Spectral gap of a quantum graph with 13 vertices and 20 wires

The wires are AB, AC, AI, BC, BD, CF, DE, EK, GI, GJ, GK, GL, HI, JK of length 1; BE, DG, FH, FL, HM, JL of length 2. The Hamiltonian is −d²/dx², with ψ continuous and outgoing slopes that add up to zero at each vertex, so λ₁ = 0. Bound the gap λ₂. How far does it fall when a wire is cut at its midpoint?

Bounds are rounded outwards (lower ones down, upper ones up). Percentages and ratios come from the printed bounds.

Cutting HM disconnects the graph, so rearrangement compares it only with an interval of the same length 26 (Nicaise): λ₂ ≥ π²/676 ≥ 0.0146.

From above, take ψ linear on each wire, with A = 0, B = −1, C = 0, D = −2, E = −2, F = 1, G = −1, H = 4, I = 1, J = −2, K = −2, L = −1, M = 7.

wire | ℓ | ∫ψ′² | ∫ψ | ∫ψ²
AB | 1 | 1 | −1/2 | 1/3
AC | 1 | 0 | 0 | 0
AI | 1 | 1 | 1/2 | 1/3
BC | 1 | 1 | −1/2 | 1/3
BD | 1 | 1 | −3/2 | 7/3
BE | 2 | 1/2 | −3 | 14/3
CF | 1 | 1 | 1/2 | 1/3
DE | 1 | 0 | −2 | 4
DG | 2 | 1/2 | −3 | 14/3
EK | 1 | 0 | −2 | 4
FH | 2 | 9/2 | 5 | 14
FL | 2 | 2 | 0 | 2/3
GI | 1 | 4 | 0 | 1/3
GJ | 1 | 1 | −3/2 | 7/3
GK | 1 | 1 | −3/2 | 7/3
GL | 1 | 0 | −1 | 1
HI | 1 | 9 | 5/2 | 7
HM | 2 | 9/2 | 11 | 62
JK | 1 | 0 | −2 | 4
JL | 2 | 1/2 | −3 | 14/3
all | 26 | 65/2 | −2 | 358/3

With its mean removed, λ₂ ≤ (65/2)/(358/3 − (−2)²/26) = 2535/9296 ≤ 0.2727.

On all such functions, ∫ψ′² − 0.24∫ψ² has the diagonal (2.76, 3.1, 2.76, 2.18, 2.18, 1.6, 4.02, 1.6, 2.76, 2.18, 2.76, 1.6, 0.34) and the off-diagonals −1.04 for ℓ = 1 and −0.58 for ℓ = 2. Of its pivots 2.76, 2.71, 1.61, 1.59, 0.824, 0.543, 3.16, 0.912, −5.95, 2.00, 2.45, 1.68, 0.057, one is negative, so these functions' gap exceeds 0.24. The rest of a general ψ vanishes at the vertices, adds its energy without a cross term, and costs at least π²/4. By Cauchy–Schwarz, 1/λ₂ ≤ 1/0.24 + 4/π², so λ₂ ≥ 0.2187. Dividing the wires into equal elements, the same two arguments give:

length | nodes | lower | upper | width/upper | time
1 | 19 | 0.2471 | 0.2536 | 2.6% | 3 ms
1/2 | 45 | 0.2480 | 0.2497 | 0.68% | 2 ms
1/4 | 97 | 0.24829 | 0.24869 | 0.16% | 6 ms
1/8 | 201 | 0.248347 | 0.248445 | 0.039% | 40 ms

On a wire of length ℓ, a solution of energy k² is fixed by its end values, which allows an exact count. The number of levels below k² is Σ⌊kℓ/π⌋ plus the number of negative Gaussian pivots of the vertex matrix with diagonal Σ cot kℓ and off-diagonals −1/sin kℓ.

Here every kℓ is below π, so only the pivots count.

k | pivots, A to M | count
0.49836 | 5.51, 5.37, 3.17, 3.11, 1.43, 0.743, 5.13, 0.619, −87.5, 3.90, 4.21, 3.04, 1.0×10⁻⁵ | 1
0.49837 | 5.51, 5.37, 3.17, 3.11, 1.43, 0.742, 5.13, 0.617, −87.7, 3.90, 4.21, 3.04, −4.3×10⁻⁵ | 2

The count alone gives 0.2483626 ≤ λ₂ ≤ 0.2483727, and its lower bound is 17 times the first one.

A cut only removes a constraint, so it cannot raise λ₂. The same count is repeated for each wire that lies on a loop.

cut | trial ψ at its vertices | new λ₂ ≥ | new λ₂ ≤ | change of midpoint
FH | 1, 4 | 0.17113 | 0.17114 | −31%
HI | 4, 1 | 0.10753 | 0.10754 | −57%
FL | 1, −1 | 0.18228 | 0.18229 | −27%
GI | −1, 1 | 0.14843 | 0.14844 | −40%
AB | 0, −1 | 0.22786 | 0.22787 | −8.3%
AI | 0, 1 | 0.21232 | 0.21233 | −15%
BC | −1, 0 | 0.22370 | 0.22371 | −9.9%
BD | −1, −2 | 0.22572 | 0.22573 | −9.1%
BE | −1, −2 | 0.23588 | 0.23589 | −5.0%
CF | 0, 1 | 0.19251 | 0.19252 | −22%
DG | −2, −1 | 0.24421 | 0.24422 | −1.7%
GJ | −1, −2 | 0.24153 | 0.24154 | −2.8%
GK | −1, −2 | 0.23955 | 0.23956 | −3.5%
JL | −2, −1 | 0.24250 | 0.24251 | −2.4%
AC | 0, 0 | 0.24833 | 0.24834 | −0.01%
DE | −2, −2 | 0.24628 | 0.24629 | −0.84%
EK | −2, −2 | 0.24170 | 0.24171 | −2.7%
GL | −1, −1 | 0.24702 | 0.24703 | −0.54%
JK | −2, −2 | 0.24807 | 0.24808 | −0.12%

Among these, the largest fall is 57%, for HI.